Adding strictly correlated electrons to 5 sites of a square lattice

A finite lattice model has any number of electrons, at most one per site. The sites are A (1,0), B (2,0), C (0,1), D (2,1), E (0,2):

    A B
  C   D
  E

The softened Coulomb pair energy 120/√(r² + 1) is rounded to w = 85, 69, 54, 49, 40 at squared distances r² = 1, 2, 4, 5, 8. For 0 ≤ x ≤ 0.5 the mean occupations are ρ = A 0.5 + x, B 0.9, C 0.1 + x, D 0.9, E x. A plan is a mixture of configurations (lists of occupied sites) with these means, and V(x) is the least mean repulsion of any plan.

The pair energies are
   B  C  D  E
A 85 69 69 49
B    49 85 40
C       54 85
D          49

Lower bounds. For a potential u on the sites, let c be the least of repulsion minus summed u over the 32 configurations. Averaging over a plan gives V(x) ≥ c + Σ u_i ρ_i(x), a line of slope u_A + u_C + u_E. Each u below is optimal at the stated x, and a configuration that attains c is in brackets.
1. At x = 0, u = (154, 170, 103, 154, 89) has c = 239 − 478 = −239 (ABD) and Σuρ = 378.9 + 346x, so V ≥ 139.9 + 346x.
2. At x = 0.5, u = (223, 219, 208, 208, 174) has c = 411 − 858 = −447 (ABCD) and Σuρ = 516.6 + 605x, so V ≥ 69.6 + 605x.
3. Lines 1 and 2 cross at x ≈ 0.27, where u = (218, 214, 167, 203, 138) has c = 203 − 599 = −396 (ABC) and Σuρ = 501 + 523x, so V ≥ 105 + 523x.
4. Lines 1 and 3 cross at x ≈ 0.20, where u = (163, 170, 112, 163, 98) has c = 239 − 496 = −257 (ABD) and Σuρ = 392.4 + 373x, so V ≥ 135.4 + 373x.
5. Lines 2 and 3 cross at x ≈ 0.43, where u = (223, 219, 172, 208, 138) has c = 411 − 822 = −411 (ABCD) and Σuρ = 513 + 533x, so V ≥ 102 + 533x.
6. Lines 3 and 4 cross at x ≈ 0.20, where u = (214, 210, 163, 203, 138) has c = 377 − 765 = −388 (ABDE) and Σuρ = 495 + 515x, so V ≥ 107 + 515x.

Upper bounds. At both ends, and wherever the highest line changes, a plan attains it:
x = 0: 0.4 BD + 0.3 ABD + 0.1 AB + 0.1 AD + 0.1 BCD costs 0.4·85 + 0.3·239 + 0.1·85 + 0.1·69 + 0.1·188 = 139.9.
Lines 1 and 4, x = 4.5/27 = 1/6: 7/15 ABD + 4/15 BCD + 0.1 ABE + 0.1 AD + 1/15 BDE costs (7/15)·239 + (4/15)·188 + 0.1·174 + 0.1·69 + (1/15)·174 = 5927/30.
Lines 4 and 6, x = 28.4/142 = 0.2: 0.5 ABD + 0.3 BCD + 0.1 ABE + 0.1 ADE costs 0.5·239 + 0.3·188 + 0.1·174 + 0.1·167 = 210.
Lines 6 and 3, x = 2/8 = 0.25: 0.4 ABD + 0.25 BCD + 0.15 ABDE + 0.1 ABE + 0.1 ACD costs 0.4·239 + 0.25·188 + 0.15·377 + 0.1·174 + 0.1·192 = 235.75.
Lines 3 and 5, x = 3/10 = 0.3: 0.3 ABD + 0.3 ABDE + 0.2 BCD + 0.1 ABC + 0.1 ACD costs 0.3·239 + 0.3·377 + 0.2·188 + 0.1·203 + 0.1·192 = 261.9.
Lines 5 and 2, x = 32.4/72 = 0.45: 0.45 ABDE + 0.3 ABCD + 0.1 ABC + 0.1 ACD + 0.05 BCD costs 0.45·377 + 0.3·411 + 0.1·203 + 0.1·192 + 0.05·188 = 341.85.
x = 0.5: 0.4 ABCD + 0.4 ABDE + 0.1 ABCE + 0.1 ACD costs 0.4·411 + 0.4·377 + 0.1·377 + 0.1·192 = 372.1.
Mixing neighbouring plans attains it in between, so V is exact throughout. Its greatest sag below its end-to-end chord is 22.78, and relative to that the largest gap was 58% with 2 lines, 5.8% with 3 or 4 and 1.7% with 5.

At a kink two potentials are optimal, so their difference stops a combination of counts n from fluctuating:
x | slope | in every optimal plan
1/6 | 346 → 373 | n(ACDE) = 2
0.2 | 373 → 515 | 51n(AC) + 40n(BDE) = 131
0.25 | 515 → 523 | n(ABC) = 2
0.3 | 523 → 533 | n(ABCD) = 3
0.45 | 533 → 605 | n(CE) = 1
For any bias b between 373 and 515, V(x) − bx is least at x = 0.2. Of the slope's overall rise of 259, the kink where the total number is sharp carries 142 at x = 0.2 (three electrons).